The saturation field of a spin-½ Heisenberg strip with two sites and one square per cell

Each cell n ∈ ℤ has spins aₙ and bₙ of length ½ (ħ = 1), and

H = H₀ − h Sᶻ_total, with H₀ = Σₙ [aₙ·bₙ + bₙ·aₙ₊₂ + aₙ·aₙ₊₁].

Bracket h_sat, the least h at which the polarized state is a ground state.

Upper bounds are rounded up.

The polarized state has ⟨H₀⟩ = 0.75 per cell. A magnon (one spin lowered by a step) of momentum k costs an eigenvalue of h + T, where the Hermitian matrix T has

T_aa = −2 + cos k, T_bb = −1, T_ab = 0.5 (1 + e^(−2ik)).

With u = cos k, det(h + T) = h² + uh − 3h − u² − u + 2. This is h(h − 2) at k = 0 and h² − 4h + 2 at k = π. Over all k, the largest root in h occurs at k = π. Below it a magnon lowers the energy, so h_sat ≥ h₁ = 2 + √2 ≈ 3.41421.

For each spin let ν = ½ − Sᶻ and β = S⁺. Then, summing the quadratic form over sites, H = const + β†(h + T)β + V, with

V = Σₙ [ν(aₙ)ν(bₙ) + ν(bₙ)ν(aₙ₊₂) + ν(aₙ)ν(aₙ₊₁)].

Every part is nonnegative at h₁, so h_sat = h₁ exactly.

For comparison, H is the sum of the translates of

K = a₂·b₂ + b₁·a₃ + a₂·a₃ − h[(1/2) (aᶻ₂ + aᶻ₃ + bᶻ₁ + bᶻ₂)],

whose polarized state lies below all its states with 1, 2, 3 and 4 magnons beyond h ≈ 3.414214, 2.366, 1.138 and 0.000, so h_sat ≤ 3.41422.

With coupling g on aₙ·aₙ₊₁, the cluster b₁…a₄ confirms each h₁ as h_sat to 0.00001:

g | h₁ | reached at
−1 | 2 | k = 0
0.25 | (5 + √17)/4 ≈ 2.2808 | k = π
0.5 | (3 + √5)/2 ≈ 2.6180 | k = π
1.5 | (5 + √13)/2 ≈ 4.3028 | k = π
2 | 3 + √5 ≈ 5.2361 | k = π
3 | 4 + √10 ≈ 7.1623 | k = π